A Robin wall in a linear potential

(a) A particle on x > 0, with ψ′(0) = −(1/2)ψ(0), has H = −d²/dx² + V with V = x/4 (ħ²/2m = 1). Enclose its lowest energy E₀.
(b) A particle on x > 0, with ψ′(0) = −(3/2)ψ(0), has H = −d²/dx² + V with V = x/4 (ħ²/2m = 1). Enclose its lowest energy E₀.
(c) A particle on x > 0, with ψ′(0) = −2ψ(0), has H = −d²/dx² + V with V = x/4 (ħ²/2m = 1). Enclose its lowest energy E₀.

Bounds are rounded outwards (lower ones down, upper ones up). Gaps and percentages come from the rounded numbers as printed.

(a) The energy is ∫(ψ′² + Vψ²) − (1/2)ψ(0)². Completing the square with any W gives ∫((ψ′ + Wψ)² + Uψ²), with U = V + W′ − W², plus a boundary term. The boundary term is (W(0) − 1/2)ψ(0)², so W(0) = 1/2 gives E₀ ≥ inf U.

For W = 1/2, U = x/4 − 1/4, and
  U + 1/4 = x/4 ≥ 0
so E₀ ≥ −1/4 = −0.25.

With W = 1/2 + ax/(x + 2), inf U is largest near a = 0.438. For W = 1/2 + x/(2(x + 2)), U = x/4 + 1/(x + 2)² − (x + 1)²/(x + 2)², and
  (x + 2)(U + 5/58) = x²/4 − 12x/29 + 5/29 = (1/4)(x − 24/29)² + 1/841 ≥ 0
so E₀ ≥ −5/58 > −0.0863.

With W = 1/2 + ax/(x + 5), inf U is largest near a = 1.02. For W = 1/2 + x/(x + 5), U = x/4 + 5/(x + 5)² − (3x + 5)²/(4(x + 5)²), and
  (x + 5)²(U + 43/720) = x³/4 + 223x²/720 − 47x/72 + 35/144 = (x − 5/8)²(x/4 + 28/45) + 7x/256 ≥ 0
so E₀ ≥ −43/720 > −0.0598.

Upper bound. In this form of the energy a trial state needs no condition at 0. Take ψ = (1 + 11x/16)φ with φ = e^(−9x/8), so that ψ′/φ = −99x/128 − 7/16. Averaging over the normalized φ², ⟨xⁿ⁺¹⟩/⟨xⁿ⟩ = 4(n + 1)/9, so ⟨x⟩ = 4/9, ⟨x²⟩ = 32/81 and ⟨x³⟩ = 128/243. Then
  norm = ⟨121x²/256 + 11x/8 + 1⟩ = 121/648 + 11/18 + 1 = 1165/648
  kinetic = ⟨9801x²/16384 + 693x/1024 + 49/256⟩ = 121/512 + 77/256 + 49/256 = 373/512
  potential = ⟨121x³/1024 + 11x²/32 + x/4⟩ = 121/1944 + 11/81 + 1/9 = 601/1944
Also ψ(0)²/∫φ² = 9/4, so E₀ ≤ (373/512 + 601/1944 − 9/8)/(1165/648) = −2173/44736 < −0.0485.

So −0.0598 ≤ E₀ ≤ −0.0485, a gap of 5.7% of the height above the sum of min V and the bare contact level (0.200). Numerically (uncertified) E₀ ≈ −0.04956. On the same scale the lower bounds −0.2500, −0.0863 and −0.0598 miss it by 100%, 18% and 5.1%, and the upper by 0.53%.

(b) The energy is ∫(ψ′² + Vψ²) − (3/2)ψ(0)². The boundary term is (W(0) − 3/2)ψ(0)², so W(0) = 3/2 gives E₀ ≥ inf U.

For W = 3/2, U = x/4 − 9/4, and
  U + 9/4 = x/4 ≥ 0
so E₀ ≥ −9/4 = −2.25.

With W = 3/2 + ax/(x + 2), inf U is largest near a = 0.167. For W = 3/2 + x/(6(x + 2)), U = x/4 + 1/(3(x + 2)²) − (5x + 9)²/(9(x + 2)²), and
  (x + 2)²(U + 1052/483) = x³/4 + 580x²/1449 − 139x/483 + 22/483 = (x − 1/3)²(x/4 + 31/112) + (961/3312)(x − 7/31)² ≥ 0
so E₀ ≥ −1052/483 > −2.17806.

With W = 3/2 + ax/(x + 5), inf U is largest near a = 0.412. For W = 3/2 + 2x/(5(x + 5)), U = x/4 + 2/(x + 5)² − (19x + 75)²/(100(x + 5)²), and
  (x + 5)²(U + 869/400) = x³/4 + 17x²/16 − 21x/40 + 1/16 = (x − 1/5)²(x/4 + 11/20) + (49/80)(x − 9/35)² ≥ 0
so E₀ ≥ −869/400 = −2.1725.

Upper bound. Take ψ = (1 + x/3)φ with φ = e^(−11x/6), so that ψ′/φ = −11x/18 − 3/2. Averaging over the normalized φ², ⟨xⁿ⁺¹⟩/⟨xⁿ⟩ = 3(n + 1)/11, so ⟨x⟩ = 3/11, ⟨x²⟩ = 18/121 and ⟨x³⟩ = 162/1331. Then
  norm = ⟨x²/9 + 2x/3 + 1⟩ = 2/121 + 2/11 + 1 = 145/121
  kinetic = ⟨121x²/324 + 11x/6 + 9/4⟩ = 1/18 + 1/2 + 9/4 = 101/36
  potential = ⟨x³/36 + x²/6 + x/4⟩ = 9/2662 + 3/121 + 3/44 = 513/5324
Also ψ(0)²/∫φ² = 11/3, so E₀ ≤ (101/36 + 513/5324 − 11/2)/(145/121) = −12449/5742 < −2.16805.

So −2.17250 ≤ E₀ ≤ −2.16805, a gap of 5.4% of the height above the sum of min V and the bare contact level (0.0819). Numerically (uncertified) E₀ ≈ −2.168086. On the same scale the lower bounds −2.25000, −2.17806 and −2.17250 miss it by 100%, 12% and 5.4%, and the upper by 0.044%.

(c) The energy is ∫(ψ′² + Vψ²) − 2ψ(0)². The boundary term is (W(0) − 2)ψ(0)², so W(0) = 2 gives E₀ ≥ inf U.

For W = 2, U = x/4 − 4, and
  U + 4 = x/4 ≥ 0
so E₀ ≥ −4.

With W = 2 + ax/(x + 2), inf U is largest near a = 0.125. For W = 2 + x/(8(x + 2)), U = x/4 + 1/(4(x + 2)²) − (17x + 32)²/(64(x + 2)²), and
  (x + 2)²(U + 493/125) = x³/4 + 3427x²/8000 − 28x/125 + 13/500 = (1/4)x(x − 1/5)² + (1053/2000)(x − 2/9)² + 3x²/1600 ≥ 0
so E₀ ≥ −493/125 = −3.944.

With W = 2 + ax/(x + 5), inf U is largest near a = 0.311. For W = 2 + 8x/(25(x + 5)), U = x/4 + 8/(5(x + 5)²) − 4(29x + 125)²/(625(x + 5)²), and
  (x + 5)²(U + 3547/900) = x³/4 + 23821x²/22500 − 133x/180 + 23/180 = (x − 1/3)²(x/4 + 23/20) + 424x²/5625 ≥ 0
so E₀ ≥ −3547/900 > −3.94112.

Upper bound. Take ψ = (1 + x/4)φ with φ = e^(−9x/4), so that ψ′/φ = −9x/16 − 2. Averaging over the normalized φ², ⟨xⁿ⁺¹⟩/⟨xⁿ⟩ = 2(n + 1)/9, so ⟨x⟩ = 2/9, ⟨x²⟩ = 8/81 and ⟨x³⟩ = 16/243. Then
  norm = ⟨x²/16 + x/2 + 1⟩ = 1/162 + 1/9 + 1 = 181/162
  kinetic = ⟨81x²/256 + 9x/4 + 4⟩ = 1/32 + 1/2 + 4 = 145/32
  potential = ⟨x³/64 + x²/8 + x/4⟩ = 1/972 + 1/81 + 1/18 = 67/972
Also ψ(0)²/∫φ² = 9/2, so E₀ ≤ (145/32 + 67/972 − 9)/(181/162) = −34213/8688 < −3.93796.

So −3.94112 ≤ E₀ ≤ −3.93796, a gap of 5.1% of the height above the sum of min V and the bare contact level (0.0620). Numerically (uncertified) E₀ ≈ −3.937970. On the same scale the lower bounds −4.00000, −3.94400 and −3.94112 miss it by 100%, 9.7% and 5.1%, and the upper by 0.016%.